Bound states of a network with five attractive vertices and three leads

The wires are DG, FH, JK of length 1; AB, AL, CD, CF, DE, FI, HJ, JL of length 2; BC, EG of length 3. Half-infinite leads start at A, B and K. A continuous ψ has the energy ∫ψ′² + Σαψ(vertex)², with α = −1 at A and G; α = −1/2 at D, H and K; α = 0 at B, I and J; α = 1 at C and L; α = 2 at F; α = 3 at E. Count the levels λ = −κ² below the continuum, and bound them.

Bounds on λ and κ are rounded outwards (lower ones down, upper ones up), and for the supersolution κ coth κℓ is rounded down and κ/sinh κℓ up. Percentages and factors come from the printed bounds, and are rounded up.

For given vertex values, named after the vertices, the least energy is approached with ψ linear on the wires and nearly constant on the leads:

5B²/6 + 7C²/3 + 3D²/2 + 23E²/6 + 4F² + G²/3 + H² + I²/2 + 2J² + K²/2 + 2L² − AB − AL − 2BC/3 − CD − CF − DE − 2DG − 2EG/3 − 2FH − FI − HJ − 2JK − JL
= (1/2)(I − F)² + (1/2)(K − 2J)² + (5/6)(B − 3A/5 − 2C/5)² − (3/10)(A + 2C/3 + 5L/3)² + (23/6)(E − 3D/23 − 2G/23)² + (7/23)(G − 24D/7)² − (15/7)(D + 7C/30)² + (49/20)(C − 10F/49 + 20L/147)² + (333/98)(F − 98H/333 + 20L/999)² + (235/333)(H − 333J/470 + 4L/141)² − (333/940)(J + 1370L/999)² + (20693/5994)L².

With three negative squares, there are exactly three negative levels.

Cutting every wire at its midpoint lowers all levels, and forcing ψ = 0 at a vertex's neighbours raises the lowest. Either way, each attractive vertex is left at the centre of a star, whose κ solves one equation.

vertex | cut star | pinned star
A | κ[1 + 2 tanh(κ)] = 1, κ ≤ 0.514 | unbound: Σ1/ℓ = 1 ≥ 1
D | κ[tanh(κ/2) + 2 tanh(κ)] = 1/2, κ ≤ 0.461 | unbound: Σ1/ℓ = 2 ≥ 1/2
G | κ[tanh(κ/2) + tanh(3κ/2)] = 1, κ ≤ 0.816 | unbound: Σ1/ℓ = 4/3 ≥ 1
H | κ[tanh(κ/2) + tanh(κ)] = 1/2, κ ≤ 0.602 | unbound: Σ1/ℓ = 3/2 ≥ 1/2
K | κ[1 + tanh(κ/2)] = 1/2, κ ≤ 0.416 | unbound: Σ1/ℓ = 1 ≥ 1/2

So λ₁ ≥ −0.666. No pinned star binds, though the network does.

For given vertex values, the least energy plus κ²∫ψ² is a quadratic form. Its matrix Q has the diagonal α + κ×(leads) + Σκ coth κℓ and the off-diagonals −κ/sinh κℓ. At κ = 0.46, (κ coth κℓ, κ/sinh κℓ) is (1.069, 0.966) for ℓ = 1; (0.633, 0.436) for ℓ = 2; (0.522, 0.248) for ℓ = 3. Rounded down and applied to (3, 3, 11, 66, 14, 2, 114, 2, 2, 1, 1, 1), Q gives

A: 0.726×3 − 0.436×(3 + 1) = 0.434
B: 1.615×3 − 0.436×3 − 0.248×11 = 0.809
C: 2.788×11 − 0.248×3 − 0.436×(66 + 2) = 0.276
D: 1.835×66 − 0.436×(11 + 14) − 0.966×114 = 0.086
E: 4.155×14 − 0.436×66 − 0.248×114 = 1.122
F: 4.335×2 − 0.436×(11 + 2) − 0.966×2 = 1.07
G: 0.591×114 − 0.966×66 − 0.248×14 = 0.146
H: 1.202×2 − 0.966×2 − 0.436×1 = 0.036
I: 0.633×2 − 0.436×2 = 0.394
J: 2.335×1 − 0.436×(2 + 1) − 0.966×1 = 0.061
K: 1.029×1 − 0.966×1 = 0.063
L: 2.266×1 − 0.436×(3 + 1) = 0.522

Such a positive vector with no negative row (a supersolution) makes Q positive semidefinite, so λ₁ ≥ −0.2116. In general Q has one negative pivot for each level below −κ². Take the pivots from A to L.

At κ = 0.457 they are 0.721, 1.34, 2.74, 1.76, 4.04, 4.26, 0.00026, 0.660, 0.431, 1.98, 0.555, 1.46, and at 0.456 the negative one is G's −0.0016, so −0.20885 ≤ λ₁ ≤ −0.20793.
At κ = 0.254 they are 0.339, 0.514, 2.30, 1.51, 3.79, 4.00, −0.335, 0.820, 0.468, 1.82, 0.236, 0.0086, and at 0.253 the negative ones are G's −0.34 and L's −0.022, so −0.06452 ≤ λ₂ ≤ −0.06400.
At κ = 0.111 they are 0.127, −0.966, 2.47, 1.42, 3.68, 3.91, −0.477, 0.759, 0.425, 1.68, 0.022, 0.148, and at 0.11 the negative ones are B's −0.99, G's −0.48 and L's −0.10, so −0.01233 ≤ λ₃ ≤ −0.01210.

Against those upper bounds, κ² of the deepest cut stars overstates the binding energies by at most a factor of 3.3, a factor of 5.7 and a factor of 22, and the supersolution, with κ set just above the numerical ground state's, overstates the first by at most 1.8%.